Sobolev's inequality for an ellipsoidal well

A particle in three dimensions has H = −∇² − λv (ħ²/2m = 1), with v = 1/(s + 1)⁶ and s² = x² + 2y² + 2yz + z². Enclose the coupling λ* above which it binds.

Bounds are rounded outwards (lower ones down, upper ones up). Their gap and ratio come from the rounded numbers as printed.

Sobolev's inequality ∫|∇ψ|² ≥ 3(π/2)^(4/3)‖ψ‖₆² and Hölder's exclude binding while λ(∫v^(3/2))^(2/3) ≤ 3(π/2)^(4/3). The form s² has the matrix [[1, 0, 0], [0, 2, 1], [0, 1, 1]], with determinant 1 and trace 4. As ∫s²v^(3/2) ds = 1/168, ∫v^(3/2) = 4π·(1/168)/√1 = π/42, and λ* ≥ 3(441π²/4)^(1/3) > 30.85.

For a trial function f(s), cut off far out, |∇s|² averages to a third of the trace. Here f = 1/(s + 1) has ∫s²f′² ds = 1/3 and ∫s²vf² ds = 1/105, so λ* ≤ (4/3)·(1/3)/(1/105) = 140/3 < 46.67.

So 30.85 ≤ λ* ≤ 46.67, a gap of 34% of the upper bound. The bounds' ratio is 1.51, of which a factor 1.33 is the arithmetic over the geometric mean of the matrix's eigenvalues.